The spinless Salpeter equation for a particle of mass 5 in a harmonic trap with a Gaussian plug

In the continuum in three dimensions (ħ = c = 1), H = √(p² + 25) + V(r), with V = r²/2 + 20e^(−2r²). Bound the lowest level E for ℓ = 0, 1 and 2. Gaps are relative to the kinetic energy, without the rest mass.

Bounds are rounded outwards (lower ones down, upper ones up). Gaps come from the printed numbers.

Two local substitutes for the root give lower bounds. One is Herbst's inequality, which in the sector ℓ is |p| ≥ C/r with C = 2Γ(ℓ/2 + 1)²/Γ(ℓ/2 + ½)². It's applied after √(p² + 25) ≥ s|p| + 5√(1 − s²) for any s in [0, 1]. The other uses that the square root is operator monotone: for any φ(r), 25 + p² ≥ M = 25 + φ′ + (2ℓ + 2)φ/r − φ², so H ≥ V + √M if M ≥ 0. From above, the root lies below each tangent (25 + p² + μ²)/(2μ), which gives a Schrödinger operator, and Ritz's method can take it exactly in momentum space. All bounds are proved in interval arithmetic. Brackets show the gap to the best bound on the other side.

For ℓ = 0, where the kinetic energy is about 0.304 (uncertified):
- With C = 2/π and s = 0.085, V + 0.085C/r ≥ 1.382, with its minimum at r ≈ 1.5, and the mass adds about 4.9819, so E ≥ 6.363 (197%).
- φ = 3r/√(25 + r²) gives M = 25 + 9/√(25 + r²) − 9r²/(25 + r²) − 3r²/(25 + r²)^(3/2) and E ≥ 6.439 (172%), tightest at r ≈ 1.5.
- φ = 5r/√(25 + r²) − 9r e^(−2r) gives M = 25 + 15/√(25 + r²) − 25r²/(25 + r²) − 5r²/(25 + r²)^(3/2) − 27e^(−2r) + 18r e^(−2r) + 90r²e^(−2r)/√(25 + r²) − 81r²e^(−4r) and E ≥ 6.563 (131%), tightest at r ≈ 1.5.
- The best φ solves a Klein–Gordon problem: a validated node count shows 25 + p² ≥ max(6.948 − V, 0)², so E ≥ 6.948 (4.6%).
- The nonrelativistic tangent μ = 5 adds 5 to the level of p²/10 + V, at most 1.9782, so E ≤ 6.979 (10%).
- The tangent μ = 5.31 adds about 5.0090 to the level of p²/10.62 + V, at most 1.9602, so E ≤ 6.970 (7.2%).
- The radial function e^(−0.83r) has ⟨V⟩ ≈ 4.3753 and ⟨p²⟩ = 0.6889, so Jensen's inequality would put its kinetic term below 5.0685. Its momentum density, ∝ p²/(p² + 0.6889)⁴, gives about 5.0672, so E ≤ 9.443 (821%).
- Polynomials of 4, 6 and 8 terms times e^(−5r) give E ≤ 8.205, 6.998 and 6.962 (0.8 s).
So 6.948 ≤ E ≤ 6.962, a gap of 4.6%.

For ℓ = 1, where the kinetic energy is about 0.383 (uncertified):
- With C = π/2 and s = 0.21, V + 0.21C/r ≥ 1.567, with its minimum at r ≈ 1.5, and the mass adds about 4.8885, so E ≥ 6.455 (151%).
- φ = 5r/√(25 + r²) gives M = 25 + 25/√(25 + r²) − 25r²/(25 + r²) − 5r²/(25 + r²)^(3/2) and E ≥ 6.604 (112%), tightest at r ≈ 1.5.
- φ = 5r/√(25 + r²) − 6r e^(−2r) gives M = 25 + 25/√(25 + r²) − 25r²/(25 + r²) − 5r²/(25 + r²)^(3/2) − 30e^(−2r) + 12r e^(−2r) + 60r²e^(−2r)/√(25 + r²) − 36r²e^(−4r) and E ≥ 6.651 (100%), tightest at r ≈ 1.5.
- The best φ gives E ≥ 7.0287 (1.6%).
- The nonrelativistic tangent μ = 5 adds 5 to the level of p²/10 + V, at most 2.06206, so E ≤ 7.0621 (8.7%).
- The tangent μ = 5.38 adds about 5.01342 to the level of p²/10.76 + V, at most 2.03440, so E ≤ 7.0479 (5.0%).
- The radial function r e^(−1.4r) has ⟨V⟩ ≈ 3.20815 and ⟨p²⟩ = 1.96, so Jensen's inequality would put its kinetic term below 5.19231. Its momentum density, ∝ p⁴/(p² + 1.96)⁶, gives about 5.18852, so E ≤ 8.3967 (357%).
- Polynomials of 4, 6 and 8 terms times r e^(−6r) give E ≤ 8.0662, 7.0488 and 7.0347 (1.1 s).
So 7.0287 ≤ E ≤ 7.0347, a gap of 1.6%.

For ℓ = 2, where the kinetic energy is about 0.528 (uncertified):
- With C = 8/π and s = 0.32, V + 0.32C/r ≥ 1.8881, with its minimum at r ≈ 1.5, and the mass adds about 4.7371, so E ≥ 6.625 (106%).
- φ = 38r/(25 + r²) gives M = 25 + 266/(25 + r²) − 1520r²/(25 + r²)² and E ≥ 6.827 (68%), tightest at r ≈ 1.6.
- φ = 92r/(25 + r²) − 3.62r/√(0.25 + r²) gives M = 25 − 25.34/√(0.25 + r²) − 13.1044r²/(0.25 + r²) + 644/(25 + r²) + 3.62r²/(0.25 + r²)^(3/2) + 666.08r²/((25 + r²)√(0.25 + r²)) − 8648r²/(25 + r²)² and E ≥ 6.954 (44%), tightest at r ≈ 1.5.
- The best φ gives E ≥ 7.1813 (0.76%).
- The nonrelativistic tangent μ = 5 adds 5 to the level of p²/10 + V, at most 2.22494, so E ≤ 7.2250 (8.3%).
- The tangent μ = 5.53 adds about 5.02540 to the level of p²/11.06 + V, at most 2.17254, so E ≤ 7.1980 (3.2%).
- The radial function r² e^(−1.9r) has ⟨V⟩ ≈ 2.72075 and ⟨p²⟩ = 3.61, so Jensen's inequality would put its kinetic term below 5.34884. Its momentum density, ∝ p⁶/(p² + 3.61)⁸, gives about 5.34156, so E ≤ 8.0624 (167%).
- Polynomials of 4, 6 and 8 terms times r² e^(−8r) give E ≤ 9.2173, 7.3440 and 7.1853 (1.1 s).
So 7.1813 ≤ E ≤ 7.1853, a gap of 0.76%.

The step from ℓ = 0 to ℓ = 1 is therefore between 0.066 and 0.087.